A donor off centre in a square quantum well

An electron between hard walls at z = 0 and 0.75 has H = ½p² − 1/r, with r measured from z = 9/32 on the axis, in effective atomic units. In the continuum, enclose E, the third level with L_z = 0, measured from (8/9)π².

Bounds are rounded outwards (lower ones down, upper ones up), with the costs Δ rounded down, and θ and the lowest K up. Percentages come from the printed bounds, and the one after “at most” is rounded up.

With ρ the distance in the plane, 1/r ≤ 1/ρ gives the two-dimensional level n = 5/2, E ≥ −2/25.

Subband n is sin(nπz/0.75). The next six subbands, 2, 3, 4, 5, 6 and 7, cost 3, 8, 15, 24, 35 and 48 times (8/9)π² more than the lowest, or at least Δ = 26.3, 70.1, 131, 210, 307 and 421. Hydrogen's ground state gives ⟨1/r⟩ ≤ √(2⟨K⟩) for the whole kinetic energy K. The ratio of that bound to K's excess over the threshold falls as K grows. So in the higher subbands it is greatest at their lowest K, about 35.1, where it's √70.2/26.3 ≤ θ = 0.32. So 0.68Δ is left after the attraction. Let V(ρ) be the elements of 1/r from the lowest subband, with V₁ the diagonal one. Keeping that subband alone, the planar well of depth V₁ bounds E from above. Completing a square with each higher subband's remaining cost gives the deeper well W = V₁ + ΣV²/(0.68Δ), which bounds it from below. The table shows three of the V. Its W sums five, unrounded, and charges the rest of the variance to the sixth Δ.
ρ | 1/ρ | V₁ | V to 2 | V to 3 | V to 4 | variance of 1/r | W | 1/ρ + 0.0001
0.03 | 33.3 | 11.6 | 5.0 | −3.0 | −4.7 | 75 | 13.5 | 33.3
0.06 | 16.7 | 8.62 | 2.9 | −1.9 | −2.2 | 19 | 9.24 | 16.7
0.1 | 10.0 | 6.55 | 1.7 | −1.1 | −1.0 | 5.3 | 6.75 | 10.0
0.3 | 3.33 | 2.99 | 0.27 | −0.20 | −0.046 | 0.12 | 3.00 | 3.33
0.6 | 1.67 | 1.61 | 0.049 | −0.040 | −5.3e-4 | 0.0040 | 1.61 | 1.67
1 | 1.00 | 0.987 | 0.012 | −0.0098 | 5.1e-4 | 2.4e-4 | 0.987 | 1.00
3 | 0.333 | 0.333 | 4.7e-4 | −3.9e-4 | 3.5e-5 | 3.8e-7 | 0.333 | 0.333
6 | 0.167 | 0.167 | 5.9e-5 | −4.9e-5 | 4.6e-6 | 6.0e-9 | 0.167 | 0.167
10 | 0.100 | 0.100 | 1.3e-5 | −1.1e-5 | 1.0e-6 | 2.8e-10 | 0.100 | 0.100
30 | 0.0333 | 0.0333 | 4.7e-7 | −4.0e-7 | 3.8e-8 | 3.8e-13 | 0.0333 | 0.0334
The last column is proved to exceed W, so E ≥ −0.0001 − 1²/(2·2.5²) ≥ −0.0801, which gains nothing. The mean squared separation along z is 0.5625·(19/192 − 0.5/π²) ≈ 0.0272, so far out V₁ ≈ 1/ρ − 0.0136/ρ³.

Fine staircases put V₁'s level between −0.072057 and −0.071964, so E ≤ −0.071964. All the V² add up to the variance of 1/r in the lowest subband, so W's sum can stop after a few terms, with the remainder charged to the next Δ:
terms | next Δ | lower | gap/binding | seconds
0 | 26.3 | −0.073033 | 1.5% | 0.7
1 | 70.1 | −0.072608 | 0.89% | 0.7
2 | 131 | −0.072516 | 0.77% | 0.8
3 | 210 | −0.072492 | 0.73% | 0.7
5 | 421 | −0.072474 | 0.71% | 0.7
So one subband misses at most 0.71% of the binding energy, which is taken at the upper bound. The staircases' own error is 18% of the last gap.

The one-subband state has ⟨ρ⟩ ≈ 10.5 and ⟨V₁⟩ ≈ 0.139, and ⟨V²⟩/Δ is 0.0053/26.3 ≈ 2.0e-4 for 2, 0.0022/70.1 ≈ 3.1e-5 for 3, 0.0036/131 ≈ 2.7e-5 for 4, 2.3e-4/210 ≈ 1.1e-6 for 5 and 8.5e-4/307 ≈ 2.8e-6 for 6 (uncertified).

Scaling the whole geometry, with each E measured from its own subband:
width | θ | lower | upper | gap/binding
0.225 | 0.096 | −0.0765951 | −0.0765100 | 0.11%
0.45 | 0.2 | −0.074455 | −0.074241 | 0.29%
0.6 | 0.26 | −0.073367 | −0.073026 | 0.47%
0.75 | 0.32 | −0.072474 | −0.071964 | 0.71%
0.9 | 0.39 | −0.071762 | −0.071015 | 1.1%